Bose–Bose mixture on the two-sublattice square lattice at filling 1/2 + 1/2

Each site of the infinite two-sublattice square lattice (A and B sites alternate as on a chessboard) holds any number of bosons a and b, with n = n_a + n_b. An A site (1/2 of all) has 4 neighbours, and a B site has 4 neighbours.
H = −Σ_⟨ij⟩ K_ij + Σ u_i, with K_ij = a_i†a_j + b_i†b_j + h.c. and u = 15n_a(n_a − 1) + 30n_b(n_b − 1) + 15n_a n_b, to which B sites add 8n.
Bound e, the lowest energy per site at mean density ⟨n_a⟩ = 1/2 and ⟨n_b⟩ = 1/2.

Bounds and percentage ranges are rounded outwards (lower ends down, upper ends up), and the tail's coefficients down. Gaps and other percentages come from the printed numbers.

Anderson's bound writes H as a sum of overlapping cluster Hamiltonians h, each at least its lowest level. A chemical potential handles the density: replacing u by v = u − 6n shifts e by −6. Each h conserves N = Σ n, so small N can be diagonalized (levels at or near the minimum are rounded down, to certified floors). For the tail of large N, h is bounded by a sum of one-site floors, since ±K_ij ≤ n_i + n_j, and minimizing over the composition gives u ≥ (105/8)n² − 15n_a − 30n_b before the shift on B. Of the coefficients of n_a and n_b, the lower is used for n.
A bond, from A to B, has h = −K₁₂ + ¼v₁ + ¼v₂. On |0, ab⟩, |b, a⟩, |a, b⟩, |ab, 0⟩ it is [19/4, −1, −1, 0; −1, −1, 0, −1; −1, 0, −1, −1; 0, −1, −1, 3/4]. For N = 0…5 the lowest levels, with their (N_a, N_b), are 0, −1.914 (1, 0), −2.0181 (1, 1), 0.283 (2, 1), 4.7 (2, 2), 13.549 (3, 2). For whole n the floor is 3.28125n² − 10n ≥ 9n − 27.469 on A and 3.28125n² − 8n ≥ 9n − 21.469 on B, so h ≥ 9N − 48.938, which is at least 5.062 from N = 6 on. So e ≥ 6 + 2 × (−2.0181) ≥ 1.963.

For the star of bonds around an A site, let h be u − 9.88n_a − 10.22n_b at the centre, plus the mean of u − 9.88n_a − 10.22n_b − 4K over its 4 neighbours. For N = 0…8 the lowest levels, with their (N_a, N_b), are 0, −10.618 (0, 1), −12.34 (1, 1), −13.223 (2, 1), −13.7764 (2, 2), −13.7773 (2, 3), −11.815 (3, 3), −9.002 (4, 3), −5.735 (4, 4), and none is below −1.715 from there to N = 14. For whole n the floor is 13.125n² − 44.22n ≥ 13.6n − 63.14 on the centre and 3.28125n² − 9.055n ≥ 13.6n − 38.434 on each of 4 tips, so h ≥ 13.6N − 216.876, which is at least −12.876 from N = 15 on. The stars add up to H with u replaced by u − 9.88n_a − 10.22n_b, so e ≥ 10.05 + 1/2 × (−13.7773) ≥ 3.161.

Trial states bound e from above. The best Gutzwiller product of one-site states that was found has probabilities P(0), P(1), … ≈ 0.025, 0.805, 0.169, 0.001, <0.001, … with |⟨a⟩| = 0.44 and |⟨b⟩| = 0.39 on A, and 0.176, 0.795, 0.029, <0.001, … with |⟨a⟩| = 0.42 and |⟨b⟩| = 0.39 on B. From its unrounded amplitudes, on-site energy 5.0349 and hopping −1.3406 give e ≤ 3.695. Products of clusters of 2 sites, holding 1/4 of the bonds, give 3.641. Those of 3 sites, holding 1/3 of the bonds, give 3.623.

In the table, a cluster's bonds first have equal weights within a class, each with its share of its ends. Then each u, n_a, n_b and bond gets its own weight. The chemical potential is optimized for every entry. Sectors up to the listed N are certified one by one, on symmetric states, which hold the lowest level by Perron–Frobenius. An asterisk means that the tail's floor is reached, so a higher N could do better. Gaps from the reweighted bounds to 3.623 are relative to T = 1.37, the size of the hopping energy in the cluster product.
clusters | sites | N ≤ | states in the largest sector | e ≥ (equal) | e ≥ (reweighted) | gap | seconds
bonds | 2 | 18 | 100 | 1.963 | 1.963 | 121% | 1
pairs of adjacent bonds | 3, 3 | 10 | 225 | 2.668 | 2.767 | 62% | 2
4-rings | 4 | 12 | 1896 | 2.841 | 2.841 | 57% | 2
stars | 5, 5 | 15 | 8579 | 3.104 | 3.161* | 34% | 25

For the stars, leaving the weights of n, of u or of the bonds unoptimized gives 3.133, 3.135 or 3.144. With all weights free, also making equivalent sites agree on every P(n) up to n = 4 gives 3.170. Thus 3.170 ≤ e ≤ 3.623, and the Gutzwiller bound is too high by 5.2% to 39% of T.

With the hopping scaled by s, using reweighted pairs of adjacent bonds:
s | e ≥ | Gutzwiller e ≤
1/4 | 3.919 | 4.000
1/2 | 3.674 | 4.000
3/4 | 3.281 | 3.953
5/4 | 2.167 | 3.305
3/2 | 1.503 | 2.832
2 | 0.046 | 1.712
As e is concave in s, the true hopping energy at s = 1 is at least (0.046 − 3.623)/1 = −3.577 and at most (3.623 − 3.919)/0.75 < −0.394.